Casimir bounds for Fe₇ as a sulfide-bridged vertex-sharing double cubane

Sites 1, 2, 3, 5, 6, 7 are Fe²⁺ (s = 2); site 4 is Fe³⁺ (s = 5/2). H = Σ J Sᵢ·Sⱼ over 12 bonds (model values, cm⁻¹):
J = 100 on 1–2, 1–3, 1–4, 2–3, 2–4, 3–4, 4–5, 4–6, 4–7, 5–6, 5–7, 6–7
Bound E₀, the lowest of its 93,750 energies, by splitting H into solvable pieces.

Bounds are rounded outwards (lower ones down, upper ones up). Gaps, the slack and its shares come from the printed numbers.

If H is a sum of pieces, E₀ is at least the sum of their lowest eigenvalues. S(A) sums the spins on the sites A, so S(A)² = Σ s(s+1) + 2Σ Sᵢ·Sⱼ. Two such spins of sizes a and b, coupled to c (written a ⊗ b → c), have S(A)·S(B) = [c(c+1) − a(a+1) − b(b+1)]/2. Images are under the 72 symmetries generated by (2 3), (6 7), (5 6), (1 2) and (1 5)(2 6)(3 7).

Minimizing each bond, E₀ ≥ −6×100×2×(2 + 1) − 6×100×2×(5/2 + 1) = −7800. That would need S₄·S(1,2,3,5,6,7) = −6×7 = −42, below its minimum −32.5.

A star is a site with some of its neighbours. A linear program shares the couplings among stars:
  50 S₄·S(1,2,3,5,6,7) ≥ −50×(5/2)×(12 + 1) = −1625
  50 S₁·S(2,3,4) ≥ −50×2×(13/2 + 1) = −750; likewise S₂·S(1,3,4), S₃·S(1,2,4), S₅·S(4,6,7), S₆·S(4,5,7) and S₇·S(4,5,6)
Pairs in several pieces get their full J: 2×50 = 100 on 1–2, 1–4 (and pairs equivalent by symmetry). So E₀ ≥ −1625 − 6×750 = −6125. No weights do better: ⟨Sᵢ·Sⱼ⟩ = −115/24 on 1–2, 1–3, 2–3, 5–6, 5–7, 6–7; −65/12 on 1–4, 2–4, 3–4, 4–5, 4–6, 4–7 obeys all such inequalities at this energy. But it makes S(1,2,3,4)² = 26.75 + 2×(−3×115/24 − 3×65/12) = −34.5, below its minimum 0.75.

Adding triangles and tetrahedra:
  50 S(1,2,3,4)² ≥ 50×(1/2)×(3/2) = 37.5; likewise S(4,5,6,7)²
Subtract the squares' s(s+1) terms, 300×6 + 100×8.75 = 2675. So E₀ ≥ 2×37.5 − 2675 = −2600. Bicliques such as S(1,2)·S(3,4) gain nothing.

S(A)², S(B)² and S(A)·S(B) commute, so mixed pieces are solvable too, bonded or not:
  100 S₄·S(1,2,3,5,6,7) + 26.8 S(1,2,3,5,6,7)² is least at 5/2 ⊗ 4 → 3/2: 100×(−12.5) + 26.8×20 = −714
  −53.6 S(1,2,3)·S(5,6,7) + 23.2 S(1,2,3)² + 23.2 S(5,6,7)² is least at 0 ⊗ 0 → 0: −53.6×0 + 23.2×0 + 23.2×0 = 0
Pairs in several pieces get their full J: 53.6 + 46.4 = 100 on 1–2; 53.6 − 53.6 = 0 on 1–5. Subtract the squares' s(s+1) terms, 300×6 = 1800. So E₀ ≥ −714 − 1800 = −2514.

Any state's mean energy bounds E₀ from above. A collinear state with 2, 4, 5 down frustrates 1–3, 2–4, 4–5, 6–7 and gives −4×500 − 4×400 + 2×400 + 2×500 = −1800. In a coupled state Sᵢ acts as gᵢS(A) (projection theorem), with g = 1 at first. Joining A to B adds the energy K times the product S(A)·S(B), where K = Σ J gᵢgⱼ over the bonds between them:
  Align S(3,6) to 4: g = 1/2.
  S₁ with S₂, 2 ⊗ 2 → 0: product (0 − 6 − 6)/2 = −6, K = 100, energy −600.
  S₅ with S₇, 2 ⊗ 2 → 0: product (0 − 6 − 6)/2 = −6, K = 100, energy −600.
  S(3,6) with S₄, 4 ⊗ 5/2 → 3/2: product (3.75 − 20 − 8.75)/2 = −12.5, K = 2×100×(1/2) = 100, energy −1250.
So E₀ ≤ −2×600 − 1250 = −2450, with S = 3/2 carried by S(3,4,6).

method | certified E₀ | relative gap to −2450.0
12 bonds | ≥ −7800.0 | 218%
+ 81 stars | ≥ −6125.0 | 150%
+ 10 triangles and tetrahedra | ≥ −2600.0 | 6.1%
+ 6 bicliques | ≥ −2600.0 | 6.1%
2 pieces as above | ≥ −2514.0 | 2.6%
best mixed pieces found (<0.1 s) | ≥ −2511.6 | 2.5%
SDP, ⟨O†O⟩ ≥ 0 for O linear in the spins (3 moments, <0.1 s) | ≥ −2675.1 | 9.2%
SDP, O quadratic (19 moments, <0.1 s) | ≥ −2460.8 | 0.44%
collinear | ≤ −1800.0 | 27%
coupled | ≤ −2450.0 | 0
matrix-product state (16 multiplets kept, S = 3/2, 1 s) | ≤ −2449.999 | <0.001%

Uncertified ⟨Sᵢ·Sⱼ⟩, averaged over images, in the matrix-product state (coupled state in brackets): −2.00 (−2.00) on 1–2, −2.08 (−2.08) on 1–4. The last split's slack, −2450 + 2514 = 64, divides among its pieces by how far their means in that state (from unrounded correlations) exceed their minima:
piece | mean | minimum | share with images
−53.6 S(1,2,3)·S(5,6,7) + 23.2 S(1,2,3)² + 23.2 S(5,6,7)² | 64 | 0 | 100%
100 S₄·S(1,2,3,5,6,7) + 26.8 S(1,2,3,5,6,7)² | −714 | −714 | 0%